The best order of 5 unequal inverse-square repellers in a linear harmonic trap

5 classical particles move on the x axis: 1 of kind A (charge q = 1, trap energy 0.5x²), 2 of kind B (charge q = 2, trap energy x²), 1 of kind C (charge q = 4, trap energy 2x²) and 1 of kind D (charge q = 9, trap energy 4.5x²). A pair at distance r adds qq′/r². Find the order in the ground state, and enclose its energy E₀.

Bounds, including the cost of other orders, are rounded outwards (lower ones down, upper ones up), and the closest rival's energy down and its slack up. Percentages come from the printed bounds.

Clusters first. Write each trap energy as kx²/2. The k total 18, so Lagrange's identity bounds the trap energy below by Σ_pairs kk′r²/36, and each pair can be minimized alone.
pair | number | energy | best r | minimum
AB | 2 | (1/18)r² + 2/r² | 2.449 | 0.6667
AC | 1 | (1/9)r² + 4/r² | 2.449 | 1.3333
AD | 1 | (1/4)r² + 9/r² | 2.449 | 3.0000
BB | 1 | (1/9)r² + 4/r² | 2.449 | 1.3333
BC | 2 | (2/9)r² + 8/r² | 2.449 | 2.6667
BD | 2 | (1/2)r² + 18/r² | 2.449 | 6.0000
CD | 1 | r² + 36/r² | 2.449 | 12.0000
So E₀ ≥ 36.33. The sum of a triple's three such pair energies has the minimum (certified as below) ABB 3.1654 (×1), ACB 5.2586 (×2), ADB 10.3339 (×2), ADC 17.5867 (×1), BCB 7.7746 (×1), BDB 14.6211 (×1), BDC 23.0876 (×2). Each pair lies in 3 triples, and dividing the total by 3 gives E₀ ≥ 40.16. The 5 clusters of 4, divided by 3, give 44.78.

In a fixed order each pair energy is convex in x′ − x, so it lies above its tangent at trial positions, a constant force 2qq′/r³. The particles then decouple. With G the net force on one from the others, minimizing kx²/2 − Gx gives E ≥ E_trial − Σ (kx − G)²/(2k) for that whole order. Take ABDCB at −3.37, −2.2, −0.44, 1.47, 2.95. For each later particle, a row gives the distance, the pair energy and the force on that particle.
A₁ | 1.17, 1.46103, 2.4975 | 2.93, 1.04835, 0.7156 | 4.84, 0.17075, 0.0706 | 6.32, 0.05007, 0.0158
B₂ | 1.76, 5.81095, 6.6034 | 3.67, 0.59396, 0.3237 | 5.15, 0.15082, 0.0586
D₃ | 1.91, 9.86815, 10.3331 | 3.39, 1.56629, 0.9241
C₄ | 1.48, 3.6523, 4.9355
particle | G | kx | slack
A₁ | −3.2995 | −3.37 | 0.0025
B₂ | −4.4882 | −4.4 | 0.0019
D₃ | −3.9382 | −3.96 | 2.6×10⁻⁵
C₄ | 5.7919 | 5.88 | 0.00097
B₅ | 5.934 | 5.9 | 0.00029
The rows' pair energies sum to 2.7302 + 6.55573 + 11.43444 + 3.6523, and the trap adds 24.41395. The minimum for ABDCB is therefore in [48.7809, 48.7867].

trial for ABDCB | lower | upper | gap/E₀
equal spacing 1.6 from −3.5, matched to the equilibrium | 30 | 51 | 43%
equilibrium rounded to 0.1 | 48.31 | 48.86 | 1.1%
equilibrium rounded to 0.01 | 48.7809 | 48.7867 | 0.012%
equilibrium rounded to 0.001 | 48.786060 | 48.786108 | 9.8×10⁻⁵%
Measured from the final upper bound, the cluster bounds leave 26%, 18% and 8.2%.

The closest rival, ACDBB, taken at −3.27, −1.84, 0.11, 1.79, 3.01, has the unbalanced forces 0.021, −0.089, 0.118, −0.028, 0.018, so it can't go below its energy less its slack, 48.928 − 0.003 = 48.925. Certifying all 30 orders (up to reflection) at their equilibria, in interval arithmetic, took 0.04 s. The table has the lowest 14 and the highest two.
rank | order | spacings | E, at least
1 | ABDCB | 1.16, 1.76, 1.91, 1.48 | 48.786102
2 | ACDBB | 1.43, 1.95, 1.68, 1.22 | 48.928
3 | BADCB | 1.04, 1.51, 1.90, 1.48 | 49.328
4 | ABCDB | 1.13, 1.35, 1.87, 1.92 | 49.480
5 | ABBDC | 1.12, 1.11, 1.61, 2.03 | 50.11
6 | ABDBC | 1.16, 1.75, 1.60, 1.33 | 50.12
7 | BACDB | 0.99, 1.13, 1.86, 1.92 | 50.17
8 | ACBDB | 1.39, 1.27, 1.57, 1.91 | 50.26
9 | BBDAC | 1.22, 1.67, 1.42, 1.15 | 50.43
10 | BCADB | 1.45, 1.07, 1.36, 1.91 | 50.60
11 | BADBC | 1.04, 1.50, 1.60, 1.33 | 50.67
12 | ADCBB | 1.86, 1.85, 1.28, 1.18 | 50.79
13 | BABDC | 0.98, 0.91, 1.59, 2.03 | 50.90
14 | BBADC | 1.18, 0.89, 1.37, 2.03 | 51.00
29 | CBBAD | 1.25, 0.96, 0.81, 1.29 | 57.21
30 | CBABD | 1.24, 0.79, 0.79, 1.50 | 57.48
The first equilibrium's energy is at most 48.786103. So 48.786102 ≤ E₀ ≤ 48.786103, and the ground state is ABDCB. Any inequivalent order costs at least 0.14 more, about 0.29% of E₀.